A sum of squares for a compass model on an infinite decorated chain of three sites per cell

Each site has a spin ½ with Pauli matrices X, Y, Z, and a string is a product of these. H is the sum of h over all shifts of the site numbers by multiples of 3. Enclose the ground-state energy per cell, e₀, for
  (a) h = Z₁Z₂ + Z₁Z₃ + 2X₂X₄ + 2X₂X₅ + Y₃Y₅ + X₃X₆
  (b) h = −X₁X₂ − Z₁Z₃ − X₂X₄ − Z₂Z₅ − Y₃Y₅ + 3X₃X₆

Bounds are rounded outwards (lower ones down, upper ones up). Unless stated otherwise, percentages come from the rounded numbers as printed.

(a) Giving each term its own lowest eigenvalue, e₀ ≥ −8. The aim is to write the energy as a constant plus squares A†A, whose means cannot be negative. H is unchanged by shifts. Average the ground state over them, and write ≃ between operators that then have equal means. In A†A, two strings with real coefficients leave a cross term only if they commute, and a relative factor i reverses that. Take
  A₁ = 10 + 3Z₁Z₃ + 3Y₃Y₅ + 9X₃X₆ − Z₂Z₃
    A₁² = 200 + 60Z₁Z₃ + 60Y₃Y₅ + 180X₃X₆ − 20Z₂Z₃ − 6Z₁Z₂
  A₂ = 6 + 6X₂X₄ + Z₄Z₅ + 2Z₄Z₆
    A₂² = 77 + 72X₂X₄ + 12Z₄Z₅ + 24Z₄Z₆ + 4Z₅Z₆ ≃ 77 + 72X₂X₄ + 12Z₁Z₂ + 24Z₁Z₃ + 4Z₂Z₃
  A₃ = 9X₂ + 10X₅ + 3iY₃Z₅ − 3iZ₄Y₅
    A₃†A₃ = 199 + 180X₂X₅ + 60Y₃Y₅ + 60Z₄Z₅ ≃ 199 + 180X₂X₅ + 60Y₃Y₅ + 60Z₁Z₂
Let W = A₁² + 5A₂² + 2A₃†A₃, and compare it with the energy term by term:
operator | coefficient in W | in 180h
Z₁Z₂ | −6 + 5·12 + 2·60 = 174 | 180
Z₁Z₃ | 60 + 5·24 = 180 | 180
X₂X₄ | 5·72 = 360 | 360
X₂X₅ | 2·180 = 360 | 360
Y₃Y₅ | 60 + 2·60 = 180 | 180
X₃X₆ | 180 | 180
Z₂Z₃ | −20 + 5·4 = 0 | 0
1 | 200 + 5·77 + 2·199 = 983 | 0
So 180h ≃ W − 983 + 6Z₁Z₂. As ⟨W⟩ ≥ 0 and no string's mean exceeds 1 in size, e₀ ≥ (−983 − 6)/180 = −989/180 ≥ −5.4945.

For an upper bound, start from the uniform mixture with X₂X₄ = X₂X₅ = X₃X₆ = −1, repeated every three sites. With c = cos θ and s = sin θ, U = exp(iθG/2) has U†PU = cP + i·sPG if P anticommutes with G. Apply U, with all its repeats, for
  G = X₂Y₄Z₆, c₁ = 24/25, s₁ = 7/25
Only products of the fixed strings have nonzero means in the starting state, so ⟨Z₁Z₂⟩ = ⟨Y₃Y₅⟩ = 0, ⟨Z₁Z₃⟩ = −s₁ = −7/25, ⟨X₂X₄⟩ = −c₁ = −24/25, ⟨X₂X₅⟩ = −1, ⟨X₃X₆⟩ = −c₁² = −576/625. This gives ⟨h⟩ = −7/25 + 2·(−24/25) + 2·(−1) − 576/625 = −5.1216.

Hence −5.4945 ≤ e₀ ≤ −5.1216, a gap of 7.3% of the trial energy's depth below the spectrum's mean (at 0). A ring of 12 sites gives −5.253 (uncertified). Of the unrounded lower bound's slack in that ring, in shares rounded to add up, the squares in turn hold 27%, 18%, 43%, and the leftover terms 12%.

(b) Term by term, e₀ ≥ −8. Average as before. Take
  A₁ = 1 − X₁X₄
    A₁² = 2 − 2X₁X₄
  A₂ = 6 − 2Z₁Z₃ − Y₃Y₅ + 6X₃X₆
    A₂² = 77 − 24Z₁Z₃ − 12Y₃Y₅ + 72X₃X₆
  A₃ = 4 − 9Z₂Z₅ − 2iZ₂Y₃X₅ + 4iZ₂X₄Y₅ + 4iZ₂Y₅X₇
    A₃†A₃ = 133 − 72Z₂Z₅ − 36Y₃Y₅ − 72X₄X₅ − 72X₅X₇ + 32X₄X₇ ≃ 133 − 72Z₂Z₅ − 36Y₃Y₅ − 72X₁X₂ − 72X₂X₄ + 32X₁X₄
Let W = 16A₁² + 3A₂² + A₃†A₃:
operator | in W | in 72h
X₁X₂ | −72 | −72
Z₁Z₃ | 3·(−24) = −72 | −72
X₂X₄ | −72 | −72
Z₂Z₅ | −72 | −72
Y₃Y₅ | 3·(−12) − 36 = −72 | −72
X₃X₆ | 3·72 = 216 | 216
X₁X₄ | 16·(−2) + 32 = 0 | 0
1 | 16·2 + 3·77 + 133 = 396 | 0
So 72h ≃ W − 396. As ⟨W⟩ ≥ 0, e₀ ≥ −11/2 = −5.5.

For an upper bound, take these blocks side by side (unnormalized, with Z = 1 on ↑), repeated every six sites:
  |↑⟩ + |↓⟩ on site 1, with ⟨X₁⟩ = 1, ⟨Z₁⟩ = 0
  |↑↑⟩ + |↑↓⟩ − |↓↑⟩ − |↓↓⟩ on sites 3 and 6, with ⟨X₃⟩ = ⟨X₃X₆⟩ = −1, ⟨Y₃⟩ = ⟨Z₃⟩ = ⟨Y₆⟩ = ⟨Z₆⟩ = 0, ⟨X₆⟩ = 1
  |↑⟩ + |↓⟩ on site 4, with ⟨X₄⟩ = 1, ⟨Z₄⟩ = 0
  6|↑↑⟩ + 5|↑↓⟩ + 5|↓↑⟩ + 7|↓↓⟩ on sites 5 and 8, with ⟨X₅⟩ = ⟨X₈⟩ = 26/27, ⟨Y₅⟩ = ⟨Y₈⟩ = 0, ⟨Z₅⟩ = ⟨Z₈⟩ = −13/135, ⟨Z₅Z₈⟩ = 7/27
A term's mean is the product of its parts' means in the blocks. The terms of h and of its shift by 3 give e₀ ≤ [−26/27 − 26/27 − (−13/135)·(−13/135) + 3·(−1) − 26/27 − 26/27 − 7/27 + 3·(−1)]/2 ≤ −5.0601.

Hence −5.5 ≤ e₀ ≤ −5.0601, a gap of 8.7% of the trial energy's depth below the spectrum's mean (at 0). A ring of 12 sites gives −5.261. The squares hold 3%, 47%, 50%.